A quantum dot of 13 unit cubes in three layers

Layer 1:
· A · ·
B C D E
F G H ·

Layer 2:
· I · ·
· J · ·
K L · ·

Layer 3:
· · · ·
· · · ·
M · · ·

Layers are stacked along z, with x to the right and y up the page. Bound the lowest eigenvalue λ of the continuum −∇² in the union of A to M, with ψ = 0 on its surface. Which shared faces matter most to the lower bound?

Bounds are rounded outwards (lower ones down, upper ones up). Gaps and losses come from the printed bounds.

Enlarging the dot lowers λ, so the enclosing 4×3×3 box gives λ ≥ π²(1/16 + 1/9 + 1/9) ≥ 2.810. The ball of the same volume 13, with a radius just under 1.4587, lies lower too (Faber–Krahn), so λ ≥ π²/1.4587² ≥ 4.638. Along a wall-to-wall chord of length ℓ, the kinetic energy is at least π²/ℓ² per unit probability. Summed over the axis-parallel chords through a point, 1/ℓ² is 1/16 + 1/9 + 1/4 = 61/144 in C; 1/9 + 1/9 + 1/4 = 17/36 in F and G; 1/9 + 1/4 + 1/4 = 11/18 in L; 1/16 + 1/4 + 1 = 21/16 in B and D; 1/9 + 1/4 + 1 = 49/36 in A, H, I, J and K; 1/16 + 1 + 1 = 33/16 in E; and no less in M. So λ ≥ 61π²/144 ≥ 4.180.

A plane section, which costs at least its own lowest level (certified separately), can replace two of the chords. Each cube then pays for its section and for the chord normal to it.

normal | sections and their lower bounds | a cheapest cube | λ ≥
x | ACGIJL 3.56; BFKM 9.35; DH 12.33; E 19.73 | C: 3.56 + π²/16 | 4.17
y | FGHKLM 4.48; BCDEJ 8.03; AI 12.33 | G: 4.48 + π²/9 | 5.57
z | ABCDEFGH 3.20; IJKL 9.35; M 19.73 | F: 3.20 + π²/9 | 4.29

The inscribed 1×3×2 box ACGIJL gives λ ≤ 49π²/36 ≤ 13.44. A better trial state mixes the normalized ground states of three boxes, each extended by zero: u₁ on ACGIJL (1×3×2, level 13.44), u₂ on BCDFGH (3×2×1, level 13.44) and u₃ on FGKL (2×1×2, level 14.81). Where they overlap, (∫uᵢuⱼ, ∫∇uᵢ·∇uⱼ) is (0.348, 1.63) for u₁u₂; (0.214, 1.30) for u₁u₃; (0.291, 1.77) for u₂u₃. These are rounded to the safe side, and ψ = 5u₁ + 5u₂ + 3u₃ has ∫ψ² ≥ 91.55 and ∫|∇ψ|² ≤ 978.89, so λ ≤ 10.70.

Hersch's method gives each shared face its own number p, and adds p∫ψ² over that face to the energy on one side and −p∫ψ² on the other, which changes nothing in total. Each cube then separates into intervals with these Robin coefficients at their ends (∞ at walls), and λ is at least the lowest cube's level. The table gives each interval's two coefficients and its ground state, with rounded constants and coordinates measured within the cube, and adds up the exact levels, each rounded down.

cube | x ends: ground state | y | z | level ≥
A | (∞, ∞): sin(πx) | (−2.3, ∞): sinh(2.25(1−y)) | (∞, 0.9): sin(1.99z) | 9.86 − 5.06 + 3.97 = 8.77
B | (∞, −1.6): sinh(1.43x) | (−0.7, ∞): sin(0.921(1−y)) | (∞, ∞): sin(πz) | −2.04 + 0.84 + 9.86 = 8.66
C | (1.6, 2.1): cos(1.67x − 0.77) | (−0.1, 2.3): sin(1.05(1−y) + 0.43) | (∞, 1.4): sin(2.15z) | 2.77 + 1.09 + 4.61 = 8.47
D | (−2.1, 3.3): sinh(2.09(1−x) + 0.74) | (0.3, ∞): sin(1.74(1−y)) | (∞, ∞): sin(πz) | −4.35 + 3.03 + 9.86 = 8.54
E | (−3.3, ∞): sinh(3.29(1−x)) | (∞, ∞): sin(πy) | (∞, ∞): sin(πz) | −10.83 + 9.86 + 9.86 = 8.89
F | (∞, −0.7): sin(0.921x) | (∞, 0.7): sin(1.92y) | (∞, 1): sin(2.03z) | 0.84 + 3.68 + 4.11 = 8.63
G | (0.7, 1.9): cos(1.40x − 0.46) | (∞, 0.1): sin(1.63y) | (∞, 0.8): sin(1.96z) | 1.95 + 2.66 + 3.83 = 8.44
H | (−1.9, ∞): sinh(1.80(1−x)) | (∞, −0.3): sin(1.35y) | (∞, ∞): sin(πz) | −3.24 + 1.82 + 9.86 = 8.44
I | (∞, ∞): sin(πx) | (−1.5, ∞): sinh(1.29(1−y)) | (−0.9, ∞): sin(0.542(1−z)) | 9.86 − 1.66 + 0.29 = 8.49
J | (∞, ∞): sin(πx) | (−0.6, 1.5): 1 + 1.50(1−y) | (−1.4, ∞): sinh(1.14(1−z)) | 9.86 − 1.31 = 8.55
K | (∞, −1.2): sinh(0.790x) | (∞, ∞): sin(πy) | (−1, 3.3): sinh(0.758(1−z) + 0.23) | −0.63 + 9.86 − 0.58 = 8.65
L | (1.2, ∞): sin(2.09(1−x)) | (∞, 0.6): sin(1.88y) | (−0.8, ∞): sin(0.759(1−z)) | 4.37 + 3.53 + 0.57 = 8.47
M | (∞, ∞): sin(πx) | (∞, ∞): sin(πy) | (−3.3, ∞): sinh(3.29(1−z)) | 9.86 + 9.86 − 10.83 = 8.89

Hence λ ≥ 8.44, set by G and H, which beats the planes' 5.57. Subdividing tightens this. Each row below uses the optimal p on its grid for the lower bound, and Rayleigh–Ritz with piecewise triquadratic functions for the upper one. Graded parts grow as 1:3:5 from both ends.

parts per side | numbers p | functions | lower | upper | gap/upper | time
1 | 17 | 35 | 8.52 | 9.70 | 12% | 20 ms
2 equal | 224 | 519 | 8.72 | 9.49 | 8.1% | 50 ms
4 equal | 2144 | 5327 | 9.02 | 9.41 | 4.1% | 0.6 s
4 graded | 2144 | 5327 | 9.12 | 9.38 | 2.8% | 0.7 s
6 graded | 7632 | 19415 | 9.23 | 9.36 | 1.4% | 5.5 s

The undivided cubes give 8.527 with optimal p. Here one face at a time is held at p = 0, a plain Neumann cut, and the others are re-optimized.

face | size of its best p | λ ≥ | loss
C–J | 1.40 | 7.858 | 0.669
C–D | 2.12 | 7.953 | 0.574
B–C | 1.64 | 8.049 | 0.478
A–C | 2.34 | 8.129 | 0.398
G–H | 1.87 | 8.196 | 0.331
G–L | 0.83 | 8.262 | 0.265
K–L | 1.26 | 8.308 | 0.219
F–G | 0.73 | 8.398 | 0.129
F–K | 0.98 | 8.425 | 0.102
J–L | 0.63 | 8.451 | 0.076
B–F | 0.70 | 8.466 | 0.061
I–J | 1.52 | 8.470 | 0.057
K–M | 3.36 | 8.482 | 0.045
A–I | 0.86 | 8.514 | 0.013

No other face costs more than the last row. The largest p, 3.36 at D–E (tied with one other), isn't the most needed: its two cubes hold 2.8% of the best trial state, and those of C–J hold 38%.